Two-electron density-matrix bounds for 4-pyrone (C₅H₄O₂) with C1–O1 at 1.8 Å, (12e, 12o)

The model geometry is planar C2v, with these bond lengths in Å: C1–O1 1.22; C1–C2, C1–C5 1.46; C2–C3, C4–C5 1.34; C3–O2, C4–O2 1.34; C2–H1, C5–H4 1.08; C3–H2, C4–H3 1.08. Angles: C5–C1–C2 112°, C3–C2–C1 121°, H1–C2–C1 118°, H2–C3–C2 124°. From there C1–O1 is set to 1.8 Å, the pieces moving rigidly. H is the Coulomb Hamiltonian of 12 electrons in the 12 natural orbitals of a ¹A₁ CASSCF/6-31G solution, with 19 inner orbitals (11 a₁, 1 b₁, 7 b₂) kept full. This finite model is defined by its integrals in double precision, and its lower bounds say nothing about the continuum.

Orbitals (C2v labels; main atomic weights):
1 (a₁): σ(C2–C3, C4–C5); C2/C5 2p 39%, C3/C4 2p 34%
2 (b₂): σ(C2–C3, C4–C5); C2/C5 2p 37%, C3/C4 2p 35%
3 (b₁): π(C–C); C2/C5 2p 55%, C3/C4 2p 24%
4 (a₂): π(C2–C3, C4–C5); C3/C4 2p 52%, C2/C5 2p 48%
5 (a₁): σ(C1–O1); O1 2p 56%, C1 2p 32%
6 (b₁): π(C1–O1); O1 2p 67%, C1 2p 21%
7 (b₁): π*(C1–O1); C1 2p 44%, O1 2p 32%
8 (a₁): σ*(C1–O1); O1 2p 43%, C1 2p 34%
9 (a₂): π*(C2–C3, C4–C5); C2/C5 2p 52%, C3/C4 2p 48%
10 (b₁): π*(C–C, C–O); C2/C5 2p 43%, C3/C4 2p 37%
11 (b₂): σ*(C2–C3, C4–C5); C3/C4 2s 26%, C2/C5 2p 26%, C2/C5 2s 24%
12 (a₁): σ*(C2–C3, C4–C5); C2/C5 2p 28%, C3/C4 2s 25%, C3/C4 2p 22%

The determinant Φ with occupations |222222000000⟩ lies at −340.9973 hartree. E is H's lowest singlet eigenvalue, in millihartree (mEh) from there, and −E will be called the correlation energy. How closely does each positivity condition bound E, and what does it forbid?

Energy bounds are rounded outwards (lower ones down, upper ones up). The gaps and percentages that follow come from the printed numbers, and are rounded down where marked ≥.

⟨H⟩ is linear in the one- and two-electron density matrices (the moments), so its minimum under conditions that every state obeys is a lower bound, here certified in interval arithmetic. The minimizing moments are called the optimum. With annihilators a, occupations n = a†a and their total N, ⟨B†B⟩ ≥ 0 for any linear combination B of monomials aa (D), a†a† (Q) or a†a (G). For aaa (T1) or a†aa (T2), the three-electron terms cancel in ⟨B†B + BB†⟩ ≥ 0. The moments are spin-invariant, and obey the sum rules ⟨X(N − 12)⟩ = ⟨XS_z⟩ = 0 for X = 1 or a†a. So the 12 electrons form 21 singlet and 45 triplet pairs, as do the 12 holes. The 1,446 distinct moments fill blocks of these sizes.
operators | A₁ | A₂ | B₁ | B₂
D, Q, spin 0 | 26 | 16 | 20 | 16
D, Q, spin 1 | 14 | 16 | 20 | 16
G, spin 0 | 40 | 32 | 40 | 32
G, spin 1 | 40 | 32 | 40 | 32
T1, spin 1/2 | 148 | 138 | 148 | 138
T1, spin 3/2 | 52 | 58 | 52 | 58
T2, spin 1/2 | 448 | 416 | 448 | 416
T2, spin 3/2 | 200 | 196 | 200 | 196

H couples Φ by V = 176 mEh to a function with occupations |222220200000⟩ that lies Δ = 362 above it, so those two alone reach about Δ/2 − √(V² + Δ²/4) = −71. Full CI (57,008 ¹A₁ functions) gives a state Ψ with the leading weights |222222000000⟩ 0.743, |222220200000⟩ 0.083, |222211110000⟩ 0.036, |222202020000⟩ 0.027, |221122001100⟩ 0.014, |222200220000⟩ 0.0096 and occupations 1.983, 1.983, 1.940, 1.923, 1.869, 1.727, 0.275, 0.132, 0.078, 0.055, 0.018, 0.017. Ψ proves E ≤ −272.60 and is numerically exact, so a lower bound's gap to that is its own slack. Among cheaper upper bounds, CISD (193 functions) gives −227, CISDT (1,523 functions) gives −234 and CISDTQ (7,174 functions) gives −268.4.

In the ladder, Pauli caps each spin orbital at one electron. An eigenvalue is the least value of a condition's mean square over B with coefficients of norm 1, and the last column has those below −10⁻⁵ of the next two conditions, at each optimum.
conditions | E ≥ | gap | gap over −E | seconds | eigenvalues
D | −9627 | 9354.4 | 3432% | 0.8 | Q −4.8, G −28
D+Pauli | −7236 | 6963.4 | 2554% | 0.8 | Q −1.0, G −8.4
DQ | −3752 | 3479.4 | 1276% | 0.8 | G −5.0, T1 −0.50
DG | −317.1 | 44.5 | 16% | 1 | Q −0.064, T1 −0.064
DQG | −308.6 | 36.0 | 13% | 1.1 | T1 −0.028, T2 −0.038
DQG+T1 | −287.42 | 14.82 | 5.4% | 3.7 | T2 −0.014
DQG+T2 | −276.28 | 3.68 | 1.3% | 38 | T1 −0.00007
DQG+T1+T2 | −276.28 | 3.68 | 1.3% | 40 | –

D alone lets orbital 2 [σ(C2–C3, C4–C5)] hold 5.62 electrons, and Pauli closes 26% of the D gap.

The D+Pauli optimum violates Q, for example on orbitals 1, 2 [σ(C2–C3, C4–C5)]. For B = a†₁↑a†₂↓, B†B = (1−n₁↑)(1−n₂↓) = 1 − n₁↑ − n₂↓ + n₁↑n₂↓ has the mean 0.002 in Ψ, but −0.917 in that optimum. In all, Q closes 50% of the D+Pauli gap. Imposing this inequality alone gives E ≥ −7161, or 2.2% of the gain from Q. All of Q on these 2 orbitals gives E ≥ −6398, or 24% of that gain.

The DQ optimum violates G, for example on orbitals 1 [σ(C2–C3, C4–C5)], 6 [π(C1–O1)] and 12 [σ*(C2–C3, C4–C5)]. Take B₁ = a†₁₂↑a₆↓ and B₂ = a†₁↑a₆↓.
rounded mean of | Ψ | DQ
B₁†B₁ = n₆↓(1−n₁₂↑) = n₆↓ − n₆↓n₁₂↑ | 0.856 | −0.245
B₂†B₂ = (1−n₁↑)n₆↓ = n₆↓ − n₁↑n₆↓ | 0.007 | −0.291
B₁†B₂ = −n₆↓a†₁↑a₁₂↑ | 0.000 | −0.752
The last column's −0.291 for B₂ is already impossible, and the cross term makes it worse. For B = B₁ + B₂, ⟨B†B⟩ = −0.245 − 0.291 − 2×0.752 = −2.040, against 0.863 in Ψ. In all, G closes 99% of the DQ gap. Imposing this 2×2 block alone gains next to nothing. All of G on these 3 orbitals gains next to nothing.

The DG optimum violates Q, for example on orbitals 6 [π(C1–O1)] and 7 [π*(C1–O1)]. Take B₁ = a†₇↑a†₇↓, B₂ = a†₆↑a†₆↓ and B₃ = a†₆↑a†₇↓.
rounded mean of | Ψ | DG
B₁†B₁ = (1−n₇↑)(1−n₇↓) = 1 − n₇↑ − n₇↓ + n₇↑n₇↓ | 0.831 | 0.789
B₂†B₂ = (1−n₆↑)(1−n₆↓) = 1 − n₆↑ − n₆↓ + n₆↑n₆↓ | 0.106 | 0.099
B₃†B₃ = (1−n₆↑)(1−n₇↓) = 1 − n₆↑ − n₇↓ + n₆↑n₇↓ | 0.023 | 0.039
B₁†B₂ = a₇↓a₇↑a†₆↑a†₆↓ = a†₆↑a†₆↓a₇↓a₇↑ | −0.282 | −0.279
B₁†B₃ = −(1 − n₇↓)a†₆↑a₇↑ | −0.011 | 0.021
B₂†B₃ = −(1 − n₆↑)a†₇↓a₆↓ | 0.013 | 0.031
For B = B₁ + 3B₂ − 2B₃, the last column gives ⟨B†B⟩ = 0.789 + 9×0.099 + 4×0.039 − 6×0.279 − 4×0.021 − 12×0.031 = −0.294, against 0.073 in Ψ. In all, Q closes 19% of the DG gap. Imposing this 3×3 block alone gives E ≥ −316.0, or 13% of the gain from Q. All of Q on these 2 orbitals gives E ≥ −315.2, or 22% of that gain.

The DQG optimum violates T1, for example on orbitals 5 [σ(C1–O1)], 6 [π(C1–O1)] and 8 [σ*(C1–O1)]. Take B₁ = a₈↑a₆↑a₅↓ and B₂ = a₈↑a₆↓a₅↑ (braces are anticommutators).
rounded mean of | Ψ | DQG
{B₁†, B₁} = n₅↓n₆↑n₈↑ + (1−n₅↓)(1−n₆↑)(1−n₈↑) = 1 − n₅↓ − n₆↑ − n₈↑ + n₅↓n₆↑ + n₅↓n₈↑ + n₆↑n₈↑ | 0.029 | 0.031
{B₂†, B₂} = n₅↑n₆↓n₈↑ + (1−n₅↑)(1−n₆↓)(1−n₈↑) | 0.011 | −0.002
{B₁†, B₂} = [n₈↑ + (1−n₈↑)]a†₅↓a†₆↑a₆↓a₅↑ = a†₅↓a†₆↑a₆↓a₅↑ | −0.017 | −0.023
The last column's −0.002 for B₂ is already impossible, and the cross term makes it worse. For B = B₁ + B₂, ⟨B†B + BB†⟩ = 0.031 − 0.002 − 2×0.023 = −0.017, against 0.006 in Ψ. In all, T1 closes 59% of the DQG gap. Imposing this 2×2 block alone gives E ≥ −307.5, or 5.2% of the gain from T1. All of T1 on these 3 orbitals gives E ≥ −307.3, or 6.1% of that gain.

The DQG optimum violates T2, for example on orbitals 5 [σ(C1–O1)], 7 [π*(C1–O1)] and 8 [σ*(C1–O1)]. For B = a†₇↓a₈↑a₅↑, {B†, B} = n₅↑(1−n₇↓)n₈↑ + (1−n₅↑)n₇↓(1−n₈↑) = n₇↓ − n₅↑n₇↓ + n₅↑n₈↑ − n₇↓n₈↑ has the mean 0.003 in Ψ, but −0.011 in that optimum. In all, T2 closes 90% of the DQG gap. Imposing this inequality alone gives E ≥ −308.1, or 1.5% of the gain from T2. All of T2 on these 3 orbitals gives E ≥ −307.6, or 3.1% of that gain.

T2 closes 75% of the DQG+T1 gap. Its eigenvalue −0.014 at that optimum belongs to B = 0.49 n₅↑a₈↑ + 0.31 n₅↓a₈↑ − 0.29 n₈↓a₈↑ − 0.27 a†₈↓a₅↓a₅↑ − 0.27 a†₆↑a₇↑a₅↑ + …

The optima's moments, here and above, are uncertified. In this selection, n with no arrow counts both spins, and S is an orbital's spin.
rounded mean of | Ψ | DQG+T1+T2 | DQG+T1 | DQG | DQ
n₁ | 1.983 | 1.982 | 1.979 | 1.979 | 1.000
n₂ | 1.983 | 1.982 | 1.980 | 1.980 | 1.000
n₃ | 1.940 | 1.938 | 1.932 | 1.919 | 1.000
n₄ | 1.923 | 1.921 | 1.918 | 1.908 | 1.000
n₅ | 1.869 | 1.859 | 1.855 | 1.850 | 1.000
n₆ | 1.727 | 1.727 | 1.716 | 1.701 | 1.000
n₇ | 0.275 | 0.276 | 0.290 | 0.307 | 1.000
n₈ | 0.132 | 0.142 | 0.149 | 0.153 | 1.000
n₉ | 0.078 | 0.080 | 0.089 | 0.097 | 1.000
n₁₀ | 0.055 | 0.056 | 0.056 | 0.064 | 1.000
n₁₁ | 0.018 | 0.018 | 0.018 | 0.021 | 1.000
n₁₂ | 0.017 | 0.017 | 0.017 | 0.019 | 1.000
a†₇↑a†₇↓a₆↓a₆↑ | −0.282 | −0.276 | −0.284 | −0.288 | 0.094
a†₈↑a†₈↓a₅↓a₅↑ | −0.187 | −0.194 | −0.197 | −0.207 | −0.022
a†₉↑a†₉↓a₄↓a₄↑ | −0.101 | −0.103 | −0.103 | −0.114 | 0.000
S₅·S₆ | −0.025 | −0.026 | −0.026 | −0.034 | −0.118
S₇·S₈ | −0.025 | −0.026 | −0.026 | −0.034 | 0.128

So −276.28 ≤ E ≤ −272.60. CISD provably holds at least 227/308.6 ≥ 73.5% of the correlation energy by DQG, and 227/276.28 ≥ 82.1% by DQG+T1+T2.